Two unequal rooms joined by two doors

The hard box 0 < x < 7, 0 < y < 8 has a thin hard wall at x = 4, open for 0 < y < 3 and 4 < y < 5. Bound the lowest levels of the continuum −∇².

Bounds, including those on the lowest level's shift, are rounded outwards (lower ones down, upper ones up). Gaps, percentages and the shift come from the printed numbers.

Without the wall, the first levels are 113π²/3136 = 0.3556 and 65π²/784 = 0.8183. With the doors shut, the first is 5π²/64 = 0.771063. At energy E, the mode sin qy with q = mπ/8 has κ = √(q² − E), and with unit value at the wall and zero at both ends, its slope drops there by D = κ(coth 4κ + coth 3κ).

Weinstein's method lowers the levels by relaxing ψ = 0 on the wall to the single condition ∫gψ dy = 0. Take g = 12 on (3, 3.25), 5 on (3.25, 3.75), 8 on (3.75, 4), 8 on (5, 5.25) and 1 on (5.25, 8), so that G = ∫g sin qy dy = [12 cos(3q) − 7 cos(13q/4) + 3 cos(15q/4) − 8 cos(4q) + 8 cos(5q) − 7 cos(21q/4) − cos(8q)]/q. At E = 0.666:

m | κ | D | G | G²/D ≤
1 | 0.7154i | −2.952 | 10.422 | −36.79
2 | 0.2217i | 0.4634 | −0.478 | 0.50
3 | 0.8497 | 1.7117 | −4.3473 | 11.05
4 | 1.342 | 2.685 | −3.965 | 5.86
5 | 1.786 | 3.572 | 1.825 | 0.94
6 | 2.2104 | 4.421 | 4.421 | 4.43
7 | 2.625 | 5.250 | 2.100 | 0.84
8 | 3.0337 | 6.067 | −5.405 | 4.82
9 | 3.439 | 6.878 | −2.323 | 0.79
10 | 3.8413 | 7.683 | 3.559 | 1.65

The later terms add at most 5.67, for a total of at most −0.24. A negative total means that the constraint removes the one level below E, so λ₁ ≥ 0.666. From above, let ψ solve −∇²ψ = Eψ in each room. Across the doors it is piecewise linear, with 0 at the ends and 6 at 1.5, 5 at 2.5 and 3 at 4.5. Its transform is F = [5 sin(3q/2) + 9 sin(5q/2) − 10 sin(3q) − 6 sin(4q) + 12 sin(9q/2) − 6 sin(5q)]/q². At E = 0.695:

m | κ | D | F | F²D ≤
1 | 0.73538i | −4.169 | 8.096 | −273.2
2 | 0.27955i | 0.3872 | 8.938 | 31.0
3 | 0.8324 | 1.678 | 6.344 | 67.6
4 | 1.3313 | 2.664 | 3.914 | 40.9
5 | 1.778 | 3.556 | −0.275 | 0.3
6 | 2.204 | 4.408 | −3.471 | 53.2
7 | 2.6194 | 5.239 | −1.360 | 9.7
8 | 3.029 | 6.058 | 1.621 | 16.0
9 | 3.4346 | 6.869 | 0.583 | 2.4
10 | 3.8375 | 7.675 | −0.883 | 6.0

The later terms add at most 42.6, for a total of at most −3.5. This has the sign of ∫|∇ψ|² − Eψ², so λ₁ ≤ 0.695. With several functions of each kind the sums become matrices, whose negative eigenvalues count the levels. The first row below starts afresh, with a constant g on each piece of wall and a single hat function in each door, and later rows subdivide these, most finely near the wall's tips.

functions g, ψ | λ₁ | λ₂ | λ₃ | λ₄ | λ₁'s gap/shift | time
2, 2 | 0.655 to 0.713 | 0.988 to 1.047 | 1.151 to 1.221 | 1.460 to 1.524 | 65% | 0.1 s
8, 6 | 0.676 to 0.688 | 1.004 to 1.016 | 1.205 to 1.216 | 1.502 to 1.514 | 13% | 0.1 s
16, 14 | 0.6798 to 0.6828 | 1.007 to 1.010 | 1.209 to 1.212 | 1.505 to 1.509 | 3.3% | 0.2 s
34, 32 | 0.68103 to 0.68128 | 1.008 to 1.009 | 1.210 to 1.211 | 1.506 to 1.507 | 0.28% | 0.4 s

The shift of λ₁ from the shut room is 0.08978 to 0.09004, and the table divides by the first. That is 22% of what removing the wall would give, with 50% of it open.